Sums of squares for the gap of a 5-state chain with a matrix-product ground state

On an infinite chain with the states |0⟩, |1⟩, |2⟩, |3⟩, |4⟩, Ω has amplitudes ⋯A(s₁)A(s₂)⋯, where
A(0) = [[0,2,0], [0,0,−2], [−2,0,0]]
A(1) = [[0,0,1], [1,0,0], [0,−2,0]]
A(2) = [[0,0,1], [−1,0,0], [0,1,0]]
A(3) = [[0,0,1], [−2,0,0], [0,−1,0]]
A(4) = [[1,0,0], [0,1,0], [0,0,−2]]
In H = Σhᵢ, each h = P₁ + 3P₂ + 3P₃ acts on 2 adjacent sites. The P's project on the spans of these vectors:
P₁: |00⟩ − 2|14⟩ + |24⟩ − |34⟩ − |41⟩ + |43⟩; |00⟩ − |14⟩ − 2|24⟩ + 2|34⟩ + |41⟩ + |43⟩; 2|14⟩ + |24⟩ − |34⟩ + |41⟩ + 2|42⟩ + |43⟩; |00⟩ + |14⟩ − |24⟩ − |34⟩ − |41⟩ − |42⟩ + 4|43⟩
P₂: |01⟩ + |30⟩; |02⟩ − |20⟩; |01⟩ + |02⟩ − |03⟩ + |10⟩ + |20⟩; |01⟩ + 4|02⟩ + 4|03⟩ − 7|10⟩ + 4|20⟩ − |30⟩ + 14|44⟩
P₃: |12⟩ + |23⟩; |04⟩ − |11⟩ + |21⟩ + |31⟩; |04⟩ + |21⟩ + |22⟩ + |33⟩; |31⟩ − |32⟩ − |33⟩ + |40⟩; |04⟩ − |12⟩ − |22⟩ + |31⟩ + |40⟩; |12⟩ − |13⟩ − |22⟩ − |23⟩ + |31⟩; |12⟩ + |13⟩ − |21⟩ + |22⟩ + |31⟩ + |32⟩ − |40⟩; 2|11⟩ + |12⟩ + |21⟩ + |22⟩ − |23⟩ + 2|32⟩ − |33⟩
Bound the bulk gap Δ.

All bounds are rounded outwards (lower ones down, upper ones up). The percentage width comes from the printed bounds.

The entries of A(s₁)A(s₂) give the 2-site states that occur in Ω:
(1,1): 2|01⟩ − 2|02⟩ − 4|03⟩ − 2|10⟩ − 2|20⟩ − 2|30⟩ + |44⟩
(1,2): 2|04⟩ − 2|11⟩ + |12⟩ − |13⟩ − 2|21⟩ + |22⟩ − |23⟩ − 2|31⟩ + |32⟩ − |33⟩ + 2|40⟩
(1,3): −4|00⟩ − 2|14⟩ − 2|24⟩ − 2|34⟩ + |41⟩ + |42⟩ + |43⟩
(2,1): 4|00⟩ + |14⟩ − |24⟩ − 2|34⟩ + |41⟩ − |42⟩ − 2|43⟩
(2,2): 4|01⟩ − 2|02⟩ + 2|03⟩ + 2|10⟩ − 2|20⟩ − 4|30⟩ + |44⟩
(2,3): 4|04⟩ + |11⟩ + |12⟩ + |13⟩ − |21⟩ − |22⟩ − |23⟩ − 2|31⟩ − 2|32⟩ − 2|33⟩ − 2|40⟩
(3,1): −2|04⟩ − 2|11⟩ + 2|12⟩ + 4|13⟩ + |21⟩ − |22⟩ − 2|23⟩ − |31⟩ + |32⟩ + 2|33⟩ + 4|40⟩
(3,2): −4|00⟩ − 2|14⟩ + |24⟩ − |34⟩ + 4|41⟩ − 2|42⟩ + 2|43⟩
(3,3): −2|01⟩ − 2|02⟩ − 2|03⟩ + 4|10⟩ − 2|20⟩ + 2|30⟩ + 4|44⟩
They span 9 of 25 dimensions. Products of length 2 span all 3×3 matrices and 3 sites have exactly 9 zero-energy states. So on any longer stretch those differ only by their end indices, and Ω is the infinite chain's only one.

The transfer map E(X) = ΣA(s)XA(s)ᵀ is [[1,4,3], [6,1,4], [4,6,4]] on X₁₁,X₂₂,X₃₃ and [[1,−4,−2], [−1,−2,4], [−4,−2,−2]] on X₁₂,X₂₃,X₃₁ (likewise transposed). From (x + 4)(x + 1)(x − 4)²(x − 11)(x² + 7x + 24)² = 0 its top eigenvalue is λ = 11, with left eigenvector L = diag(1, 1, 1) and right R = diag(23, 29, 38). The next in modulus is 4.90e^(±0.75πi), so the correlation length is 1.24.

One site has density matrix [[360,0,0,0,0], [0,177,−43,50,0], [0,−43,90,55,0], [0,50,55,159,0], [0,0,0,0,204]]/990. A single mode Σₓe^(ikx)(Oₓ − ⟨O⟩)Ω is orthogonal to Ω, so Δ is at most its energy f/S, where f and S are the Fourier sums over all x of ⟨O₀†HOₓ⟩ and of the connected Cₓ = ⟨O₀†Oₓ⟩. Cₓ and S come from unrounded values. The 9 best distinct bounds from the |s⟩⟨t|, with k the best multiple of π/2 or π/3 for each O:
O | ⟨O⟩ | C₀, C₁, C₂ | f | k | S | Δ ≤
|0⟩⟨0| | 4/11 | 28/121, 0, 0 | 0.693 − 0.260 cos k | 0 | 28/121 | 1.88
|0⟩⟨1| | 0 | 59/330, −82/5445, −0.00407 | 0.331 + 0.0139 cos k | 2π/3 | 0.217 | 1.50
|0⟩⟨2| | 0 | 1/11, 4/121, 0.0115 | 0.1766 + 0.01388 cos k | 0 | 0.1930 | 0.987
|0⟩⟨3| | 0 | 53/330, −20/1089, −0.00327 | 0.296 + 0.0123 cos k | 2π/3 | 0.202 | 1.44
|0⟩⟨4| | 0 | 34/165, −62/1815, −0.0134 | 0.437 + 0.0118 cos k | 2π/3 | 0.292 | 1.48
|4⟩⟨0| | 0 | 4/11, −62/1815, −0.0134 | 0.865 − 0.0432 cos k | 2π/3 | 0.450 | 1.98
|4⟩⟨1| | 0 | 59/330, −19/726, −29/13310 | 0.441 − 0.113 cos k | 2π/3 | 0.212 | 2.35
|4⟩⟨2| | 0 | 1/11, −37/3630, 0.00710 | 0.215 − 0.0110 cos k | π | 0.130 | 1.74
|4⟩⟨3| | 0 | 53/330, −7/1815, −5/1331 | 0.3896 − 0.03443 cos k | π/2 | 0.1665 | 2.34
Optimizing a plane wave of one tensor B that replaces the A's on 1, 2, 3 sites (36, 180, 900 parameters, 8 s) gives Δ ≤ 0.387, 0.326, 0.329 at k = 37π/48, 37π/48, π.

Lower bounds. Let εₘ be the least nonzero level of m consecutive terms with open ends. Terms more than 1 apart commute, so their products are ≥ 0, and ‖h‖ ≤ 3. Squaring the block and adding its translates, as Knabe did, then gives Δ ≥ (mεₘ − 3)/(m − 1), which no length below makes positive. More flexibly, a semidefinite program makes Σᵢⱼhᵢhⱼ/(m − |i − j|) − γΣhᵢ/m + Y⊗1 − 1⊗Y ≥ 0 on the block, where Y acts on the excited states of m − 1 terms, within each class of strings that they connect. Over all translates Y cancels and only distant products are missing, so H² ≥ γH and Δ ≥ γ.
m | largest matrix | εₘ ≥ | unknowns in Y | γ | seconds
2 | 47 | 0.1095 | 56 | fails (≈ −1.5) | 0.09
3 | 219 | 0.2001 | 2322 | 0.0235 | 7

What mattered at m = 3. Each version of that inequality is limited by a worst block state (uncertified), whose products at distance 0, 1, … add up to about the best γ, in units of its energy. With Y = 0 it has 20, 54, 26% of its energy on successive terms, whereas Y forces equal shares.
version | % of its energy in the leading parts of h | products by distance | γ
Y = 0 | P₃: 44, P₂: 42, P₁: 14 | 2.732, −3.811, 0.291 | none
no products beyond distance 1 | P₃: 41, P₂: 39, P₁: 20 | 2.599, −3.183 | none
full | P₃: 40, P₂: 33, P₁: 27 | 2.4557, −2.6469, 0.2148 | 0.0235
The 3-site trial state puts 30, 43, 27% of its energy in P₁, P₂, P₃.

So 0.0235 ≤ Δ ≤ 0.326, a width of 93% of the upper bound. A ring of 6 sites has gap 0.299 (uncertified).